The anatomy of a DQG certificate for H₂SiO⁺, (11e, 10o)

The model geometry is planar C2v, with these bond lengths in Å: Si–O 1.62; each Si–H 1.48. Angle: H1–Si–H2 131°. H is the Coulomb Hamiltonian of 11 electrons in the 10 natural orbitals of a ²B₂ CASSCF/cc-pVDZ solution, with 6 inner orbitals (4 a₁, 1 b₁, 1 b₂) kept full. This finite model is defined by its integrals in double precision, and its lower bounds say nothing about the continuum.

Orbitals (C2v labels; main atomic weights; outer means beyond the valence shells):
1 (a₁): on O; O 2s 88%
2 (a₁): σ(Si–O, Si–H); Si 3s 51%, H 1s 36%
3 (b₂): σ(Si–H); H 1s 48%, Si 3p 46%
4 (a₁): σ(Si–O); O 2p 69%, Si 3p 19%
5 (b₁): O 2pπ
6 (b₂): O 2p
7 (a₁): σ*(Si–O, Si–H); Si 3s 43%, H 1s 29%, non-valence 10%
8 (b₁): partly outer
9 (a₁): σ*(Si–O, Si–H); Si 3p 44%, H 1s 22%, non-valence 23%
10 (b₂): σ*(Si–H); Si 3p 48%, H 1s 36%, non-valence 13%

The determinant Φ with occupations |2222210000⟩ and unpaired spins up lies at −364.6053 hartree. E is H's lowest doublet eigenvalue, in millihartree (mEh) from there, and −E will be called the correlation energy. Which spin and symmetry blocks of the D, Q and G conditions carry the lower bound, and which squares hold its slack?

Energy bounds are rounded outwards (lower ones down, upper ones up). The gaps and percentages that follow come from the printed numbers, except the channels' shares in Φ and Ψ, which are rounded to add up to 100%.

⟨H⟩ is linear in the one- and two-electron density matrices (the moments), so its minimum under conditions that every state obeys is a lower bound, here certified in interval arithmetic. The minimizing moments are called the optimum. With annihilators a, occupations n = a†a and their total N, ⟨B†B⟩ ≥ 0 for any linear combination B of monomials aa (D), a†a† (Q) or a†a (G). For aaa (T1) or a†aa (T2), the three-electron terms cancel in ⟨B†B + BB†⟩ ≥ 0. T2′ is ⟨B†B + CC†⟩ ≥ 0, where C is of type a†aa and B adds single annihilators to it. The moments are averaged over the doublet (Φ's and Ψ's below, too), and obey the sum rules ⟨S²⟩ = 3/4 and ⟨X(N − 11)⟩ = 0 for X = 1 or a†a. So the 11 electrons form 35/2 singlet and 75/2 triplet pairs, and the 9 holes 12 and 24. The singlet operators are P(p,q) = (a_p↑a_q↓ + a_q↑a_p↓)/√2, P(p,p) = a_p↑a_p↓ and C(p,q) = (a†_p↑a_q↑ + a†_p↓a_q↓)/√2, and the triplets are represented by R(p,q) = a_p↑a_q↑ and M(p,q) = a†_p↑a_q↓. Each condition thus splits into a singlet and a triplet channel, which are matrices with a row for each operator.

Full CI (7,028 ²B₂ functions) gives a state Ψ with the leading weights |2222210000⟩ 0.942, |2222010200⟩ 0.0081, |2221111100⟩ 0.0069, |2112211001⟩ 0.0034, |2221110110⟩ 0.0032, |2220212000⟩ 0.0027 and occupations 1.997, 1.986, 1.974, 1.970, 1.965, 0.999, 0.037, 0.036, 0.019, 0.018. Another doublet lies only about 44 mEh higher, so an optimum may resemble a mixture of states more than Ψ. Ψ proves E ≤ −103.417 and is numerically exact, so a lower bound's gap to that is its own slack. DQG gives E ≥ −138.4 in 0.4 s, a gap of 34.983 mEh, or 34% of the correlation energy.

The multipliers found write H − L = Σ w B†B, with L the bound and w ≥ 0 in mEh, up to the sum rules and the spin average. So in Φ the squares add up to −L = 138.4 mEh. These are the largest, with the leading terms of each normalized B (all such details are uncertified).
block | terms of B that annihilate Φ | its other terms | w | ⟨B†B⟩ in Φ | product
G singlet A₁ | 0.42 C(5,8) − 0.39 C(4,7) + 0.31 C(4,9) + … | 0.28 C(3,3) + 0.27 C(2,2) − 0.20 C(1,1) − 0.19 C(6,6) − 0.16 C(5,5) + … | 1904 | 0.031 | 59.0
G singlet A₁ | 0.41 C(4,9) − 0.40 C(7,9) − 0.30 C(2,7) + … | −0.21 C(3,3) + 0.20 C(4,4) − 0.15 C(2,2) + 0.09 C(1,1) + 0.07 C(8,5) + … | 612 | 0.016 | 9.79
G triplet A₁ | 0.41 M(4,9) − 0.39 M(4,7) − 0.39 M(1,7) + … | 0.06 M(6,6) − 0.06 M(8,5) + 0.05 M(7,4) − 0.04 M(9,4) − 0.03 M(10,6) + … | 793 | 0.011 | 8.72
Q singlet A₁ | 0.92 P†(1,1) + 0.18 P†(6,6) + 0.17 P†(5,5) + … | −0.07 P†(6,10) + 0.05 P†(8,8) − 0.02 P†(7,9) + 0.02 P†(7,7) + 0.02 P†(10,10) + … | 882 | 0.0068 | 6.00
That is 60% of the sum.

In Ψ they add up to the gap, and the bound would be exact if every B annihilated Ψ. These are the largest there.
block | terms of B that annihilate Φ | its other terms | w | ⟨B†B⟩ in Ψ | product
G singlet A₁ | 0.42 C(5,8) − 0.39 C(4,7) + 0.31 C(4,9) + … | 0.28 C(3,3) + 0.27 C(2,2) − 0.20 C(1,1) − 0.19 C(6,6) − 0.16 C(5,5) + … | 1904 | 0.0018 | 3.43
G singlet A₁ | 0.41 C(4,9) − 0.40 C(7,9) − 0.30 C(2,7) + … | −0.21 C(3,3) + 0.20 C(4,4) − 0.15 C(2,2) + 0.09 C(1,1) + 0.07 C(8,5) + … | 612 | 0.0026 | 1.59
G singlet B₂ | 0.53 C(7,10) − 0.46 C(2,3) − 0.27 C(1,6) + … | −0.04 C(9,3) − 0.03 C(7,3) − 0.03 C(10,4) + 0.03 C(9,6) − 0.02 C(6,1) + … | 586 | 0.0024 | 1.41
Q singlet A₁ | 0.92 P†(1,1) + 0.18 P†(6,6) + 0.17 P†(5,5) + … | −0.07 P†(6,10) + 0.05 P†(8,8) − 0.02 P†(7,9) + 0.02 P†(7,7) + 0.02 P†(10,10) + … | 882 | 0.0015 | 1.32
That is 22% of the sum.

Each channel's share of those two sums, over all its squares before rounding, and the bound without it:
channel | rows | in Φ | in Ψ | E ≥ without it | factor on the gap
D singlet | 55 | 9% | 9% | −142.7 | ×1.12
D triplet | 45 | < 1% | 10% | −145.5 | ×1.20
Q singlet | 55 | 13% | 15% | −189.2 | ×2.45
Q triplet | 45 | < 1% | 1% | −138.6 | ×1.01
G singlet | 100 | 60% | 45% | −1234 | ×32.3
G triplet | 100 | 18% | 20% | −155.7 | ×1.49

Without the G singlet, the optimum violates G, for example on orbitals 5 [O 2pπ], 7 [σ*(Si–O, Si–H)], 8 [partly outer] and 9 [σ*(Si–O, Si–H)]. Take B₁ = a†₈↑a₇↑ and B₂ = a†₅↑a₉↑.
rounded mean of | Ψ | optimum
B₁†B₁ = n₇↑(1−n₈↑) = n₇↑ − n₇↑n₈↑ | 0.017 | 0.179
B₂†B₂ = (1−n₅↑)n₉↑ = n₉↑ − n₅↑n₉↑ | 0.001 | 0.127
B₁†B₂ = a†₇↑a₈↑a†₅↑a₉↑ = −a†₅↑a†₇↑a₉↑a₈↑ | 0.000 | 0.246
In the last column the cross term's size exceeds the Cauchy–Schwarz limit √(0.179×0.127) = 0.151. For B = B₁ − B₂, ⟨B†B⟩ = 0.179 + 0.127 − 2×0.246 = −0.186, against 0.018 in Ψ.

Without the Q singlet, the optimum violates Q, for example on orbital 6 [O 2p]. For B = a†₆↑a†₆↓, B†B = (1−n₆↑)(1−n₆↓) = 1 − n₆↑ − n₆↓ + n₆↑n₆↓ has the mean 0.006 in Ψ, but −0.111 in that optimum.

Without the G triplet, the optimum violates G, for example on orbital 1 [on O]. For B = a†₁↑a₁↓, B†B = (1−n₁↑)n₁↓ = n₁↓ − n₁↑n₁↓ has the rounded mean 0.000 in Ψ, but −0.010 in that optimum.

Without the D triplet, the optimum violates D, for example on orbitals 5 [O 2pπ] and 8 [partly outer]. For B = a₈↑a₅↑, B†B = n₅↑n₈↑ has the mean 0.002 in Ψ, but −0.009 in that optimum.

Without the D singlet, the optimum violates D, for example on orbitals 6 [O 2p] and 10 [σ*(Si–H)]. Take B₁ = a₆↓a₆↑ and B₂ = a₁₀↓a₁₀↑.
rounded mean of | Ψ | optimum
B₁†B₁ = n₆↑n₆↓ | 0.005 | 0.092
B₂†B₂ = n₁₀↑n₁₀↓ | 0.002 | 0.006
B₁†B₂ = a†₆↑a†₆↓a₁₀↓a₁₀↑ | 0.000 | −0.046
In the last column the cross term's size exceeds the Cauchy–Schwarz limit √(0.092×0.006) = 0.023. For B = B₁ + 2B₂, ⟨B†B⟩ = 0.092 + 4×0.006 − 4×0.046 = −0.068, against 0.013 in Ψ.

Dropping a single symmetry block of G gives these lower bounds, and factors on the gap.
symmetry | rows | singlet | triplet
A₁ | 38 | −1177 (×30.7) | −154.0 (×1.45)
A₂ | 12 | −140.2 (×1.05) | −138.4 (×1.00)
B₁ | 20 | −144.9 (×1.19) | −138.8 (×1.01)
B₂ | 30 | −151.9 (×1.39) | −140.4 (×1.06)

Adding three-index channels to DQG, one at a time:
added | rows | E ≥ | gap closed | seconds
T1 doublet | 330 | −120.52 | 51% | 1.0
T1 quartet | 120 | −131.8 | 19% | 0.5
T2′ doublet | 1010 | −104.767 | 96% | 7.3
T2′ quartet | 450 | −123.33 | 43% | 1.2
all four | 1910 | −104.704 | 96% | 9.7